Bounds on the magnetization curve of the spin-1/2 Heisenberg antiferromagnet on a partly triangle-decorated star lattice, J = (1, 1/2, 1/2)

Spins 1/2 sit on the infinite star lattice with an extra site joined to both ends of each bond of one kind. Its 2D cell has nine sites (A1 to A6, B1 to B3), and A6(0,−1) is A6 shifted by (0,−1) cells. Each cell's 15 bonds form three symmetry classes:
class 1, J₁ = 1: A1–A2, A1–A3, A2–A3, A4–A5, A4–A6, A5–A6 (original bonds, making triangles)
class 2, J₂ = 1/2: A1–A6(0,−1), A2–A5(−1,0), A3–A4 (original bonds, making dimers)
class 3, J₃ = 1/2: A1–B2, A2–B3(−1,0), A3–B1, A4–B1, A5–B3, A6–B2(0,1) (making three-site paths)
H = Σ J Sᵢ·Sⱼ − h Σ Sᶻᵢ counts each bond once, with ħ = 1. Bound the ground-state energy per site e at every h ≥ 0, and the field h* at which all spins become polarized.

Decimal bounds and ranges are rounded outwards (lower ends down, upper ends up). Gaps and the trial energy's size come from the rounded bounds.

Let c₁, c₂, c₃ be the mean of ⟨S·S⟩ over each class, and m that of ⟨Sᶻ⟩, which by site letter is m = (2/3)m(A) + (1/3)m(B). Then e = (2/3)c₁ + (1/6)c₂ + (1/3)c₃ − hm. A piece with total spin T has Tᶻ ≤ T, so any rising line under its levels, plotted against T, is an operator inequality in Tᶻ. Averaged over the piece's symmetry copies, it holds for these means in any state. S₁, S₂, … are a piece's spins as listed, and a sum of spins shares its letter with its quantum number.

The bond A1–A2 has levels −3/4, 1/4 at T = 0, 1, so c₁ ≥ max[−3/4, 2m(A) − 3/4].
The bond A1–A6(0,−1) likewise gives c₂ ≥ max[−3/4, 2m(A) − 3/4].
The bond A1–B2 likewise gives c₃ ≥ max[−3/4, m(A) + m(B) − 3/4].
(a) On the triangle {A1, A2, A3}, T = S₁+S₂+S₃ gives S₁·S₂ + S₁·S₃ + S₂·S₃ = (1/2)T(T+1) − 9/8. Its lowest level for each T is −3/4, 3/4 at T = 1/2, 3/2, and Tᶻ averages to 3m(A). So
  3c₁ ≥ max[−3/4, (9/2)m(A) − 3/2].
(b) The triangle {A1, B2, A6(0,−1)} has the levels of (a), and Tᶻ averages to 2m(A) + m(B). So
  c₂ + 2c₃ ≥ max[−3/4, 3m(A) + (3/2)m(B) − 3/2].

Minimizing e under these, with c₁ ≤ 1/4, c₂ ≤ 1/4, c₃ ≤ 1/4, |m(A)| ≤ 1/2 and |m(B)| ≤ 1/2, gives a broken line:
h | optimal c₁, c₂, c₃ | optimal m(A), m(B) | e ≥
0 to 3/4 | −1/4, 1/12, −5/12 | 1/6, 1/6 | −7/24 − (1/6)h
3/4 to 9/4 | −1/4, −1/12, −1/12 | 1/6, 1/2 | −5/24 − (5/18)h
above 9/4 | 1/4, 1/4, 1/4 | 1/2, 1/2 | 7/24 − (1/2)h
As e is concave in h, and its slope is at least −1/2, only the corners need proof, each by a positive combination of the inequalities:
  h = 0: e = (2/3)c₁ + (1/6)(c₂ + 2c₃) ≥ −1/6 − 1/8 = −7/24
  h = 3/4: e = (2/3)c₁ + (1/12)(2c₂ + 4c₃ − 6m(A) − 3m(B)) ≥ −1/6 − 1/4 = −5/12
  h = 9/4: e = (1/2)(−m(B)) + (1/3)(2c₁ − 3m(A)) + (1/12)(2c₂ + 4c₃ − 6m(A) − 3m(B)) ≥ −1/4 − 1/3 − 1/4 = −5/6

Trial states give upper bounds. In the cone state the spins have azimuth 0° at A1, 120° at A2, 240° at A3, 0° at A4, 240° at A5, 120° at A6, 120° at B1, 240° at B2, 0° at B3 in every cell, and one polar angle θ. So e ≤ −(7/48) sin²θ + (7/24) cos²θ − (1/2)h cos θ, which is least at cos θ = (4/7)h, up to 1.
State 1 has each class-1 triangle at its lowest level with T = Tᶻ = 1/2, shared equally by its sites, and the other spins down: c₁ = −1/4, c₂ = 1/36, c₃ = −1/12 and m = −1/18, so e ≤ −41/216 + (1/18)h.
State 2 has each class-1 triangle at its lowest level with T = Tᶻ = 1/2, shared equally by its sites, and the other spins up: c₁ = −1/4, c₂ = 1/36, c₃ = 1/12 and m = 5/18, so e ≤ −29/216 − (5/18)h.
State 3 has all spins up: c₁ = 1/4, c₂ = 1/4, c₃ = 1/4 and m = 1/2, so e ≤ 7/24 − (1/2)h.

The pieces are added one at a time below. Gaps are relative to 0.189, the size of the trial energy at h = 0. The last column is what the inequalities allow once e is at most the trial energy, before that is rounded.
h | e ≥ from bonds | with (a) | with (b) | e ≤ | gap | m over its saturated value
0 | −0.875 | −0.542 | −0.292 | −0.189 (state 1) | 54% | ≤ 0.58
0.5 | −0.875 | −0.542 | −0.375 | −0.273 (state 2) | 54% | ≤ 0.65
1 | −0.875 | −0.542 | −0.487 | −0.412 (state 2) | 40% | 0.24 to 0.68
1.5 | −0.959 | −0.681 | −0.625 | −0.550 (state 2) | 40% | 0.35 to 0.76
2 | −1.042 | −0.820 | −0.764 | −0.708 (state 3) | 30% | 0.46 to 1.00

Above h = 9/4 the lower bound equals the polarized state's energy, so h* ≤ 9/4 = 2.25. The cone is lower than that state up to h = 7/4. Small tilts εu, with u = 1, −1, 0, 0, 1, −1, 0, 0, 0 on A1, A2, A3, A4, A5, A6, B1, B2, B3, do better. As Σ(uᵢ − uⱼ)² is 12, 8 and 4 by class, they change a cell's energy by ε²/2 times hΣSᵢuᵢ² − ΣJSᵢSⱼ(uᵢ − uⱼ)² = 2h − 9/2, which is negative for h < 9/4. So h* = 9/4 exactly.